Blume–Emery–Griffiths model on the half-garnet lattice, with J₁, K₁ and D

The infinite half-garnet lattice has sites (3,0,−2), (2,1,0), (−2,3,0), (0,2,1), (1,0,2), (0,−2,3), repeated with periods (4,4,4), (4,−4,4) and (−4,4,4), with metric R² = x² + y² + z². Each site has a spin S = 0 or ±1, and H = Σ J SᵢSⱼ + Σ K Sᵢ²Sⱼ² + Σ D Sᵢ², counting each pair once, with couplings labelled by symmetry class.

class | R² | example | pairs per site
1 | 6 | (2,1,0) to (0,2,1) | 2

Bound the ground-state energy per site, E₀, for (J₁, K₁, D) = (4, 1, 5), (3, 1, −1) and (3, −3, 1).

With spatial averages Q = ⟨S²⟩, C = ⟨SᵢSⱼ⟩ and X = ⟨Sᵢ²Sⱼ²⟩, the energy per site is E = 2J₁C₁ + 2K₁X₁ + DQ. An inequality that holds in every state of a small cluster can be averaged over all the cluster's symmetry images. That makes it a linear constraint on these moments in any configuration, periodic or not. Below, a, b, c, … are the values on a cluster's sites, in order, and brackets give the classes of their pairs. Each step adds a constraint that the last optimum violates, and minimizes E again. The steps were picked from a wider search, with the final certificate known.

For (4, 1, 5), E = 5Q + 8C₁ + 2X₁. Term by term, E ≥ −8 at the moments (Q, C₁, X₁) = (0, −1, 0).
On the pair a (2,1,0), b (0,2,1) [in class 1], ab + a²b² ≥ 0 in all 3² states, so L₁ = C₁ + X₁ ≥ 0. It was −1 at the last optimum; now linear programming gives E ≥ −6 at (0, −1, 1).
On the sites of L₁, a² + b² − 2a²b² ≥ 0 in all 3² states, so L₂ = Q − X₁ ≥ 0. It was −1; now E ≥ −1 at (1, −1, 1).
On the equilateral triangle a (2,1,0), b (0,2,1), c (1,0,2) [all pairs in class 1], 2a² + 2b² + 2c² + 3ab + 3ac + 3bc − a²b² − a²c² − b²c² ≥ 0 in all 3³ states, so L₃ = 2Q + 3C₁ − X₁ ≥ 0. It was −2; now E ≥ 0 at (0, 0, 0).
The certificate is E = (7/2)L₁ + (3/2)L₃ + 2Q, in which no term is negative. From above, a search of periodic cells suggests S = 0 everywhere. Per cell SᵢSⱼ sums to 0 over 12 pairs, which matches the optimum, so E₀ = 0.
Relative to the ordering energy (a uniformly random configuration’s energy minus this one’s), 38/9, the gap went 189%, 142%, 24%, 0, and dropping one constraint reopens it to 7.9% (L₁) or 24% (L₃). For general couplings the multipliers are (J₁ + 3K₁)/2 on L₁, (J₁ − K₁)/2 on L₃ and K₁ + D − J₁ on Q. Varying D alone, the proof holds for D ≥ 3. Below 3 the structure is beaten by S = −1 where x ≡ 1, 3 mod 4; S = +1 for 2; otherwise S = 0 (6-site cell), with moments (2/3, −1/3, 1/3).

For (3, 1, −1), E = −Q + 6C₁ + 2X₁. With L₁ to L₃, E ≥ −3 at (1, −1/2, 1/2).
On the sites of L₁, −a² − b² + a²b² ≥ −1 in all 3² states, so L₄ = 1 − 2Q + X₁ ≥ 0. It was −1/2; now E ≥ −2 at (2/3, −1/3, 1/3).
The certificate is E + 2 = (3/2)L₁ + (3/2)L₃ + 2L₄. Take S = −1 where x ≡ 1, 3 mod 4; S = +1 for 2; otherwise S = 0 (6-site cell). Per cell SᵢSⱼ sums to −4 over 12 pairs, which matches the optimum, so E₀ = −2.
Relative to the ordering energy, 2/9 + 2 = 20/9, the gap went 45%, 0, and dropping one constraint reopens it to 23% (L₁), 135% (L₃) or 45% (L₄). For general couplings the multipliers are (4K₁ + D)/2 on L₁, (4J₁ − 4K₁ − D)/6 on L₃ and (2J₁ − 2K₁ − 2D)/3 on L₄. Varying K₁ alone, the proof holds for 1/4 ≤ K₁ ≤ 13/4. Below 1/4 the structure is beaten by S = +1 where y ≡ 1 mod 2; otherwise S = −1 (6-site cell), with moments (1, −1/3, 1).

For (3, −3, 1), E = Q + 6C₁ − 6X₁. With L₁ to L₄, E ≥ −7 at (1, −1/3, 1).
The certificate is E + 7 = 2L₃ + 3(1 − Q) + 4(1 − X₁). Take S = +1 where y ≡ 1 mod 2; otherwise S = −1 (6-site cell). Per cell SᵢSⱼ sums to −4 over 12 pairs, which matches the optimum, so E₀ = −7.
Relative to the ordering energy, −2 + 7 = 5, dropping one constraint reopens the gap to 80% (L₃). In this structure (0,2,1) and (0,6,3) and their periodic copies can each change at no cost, and no two share a term, so the residual entropy is at least (1/3) ln 2 per site.

The searches whose results were kept took 0.1 s.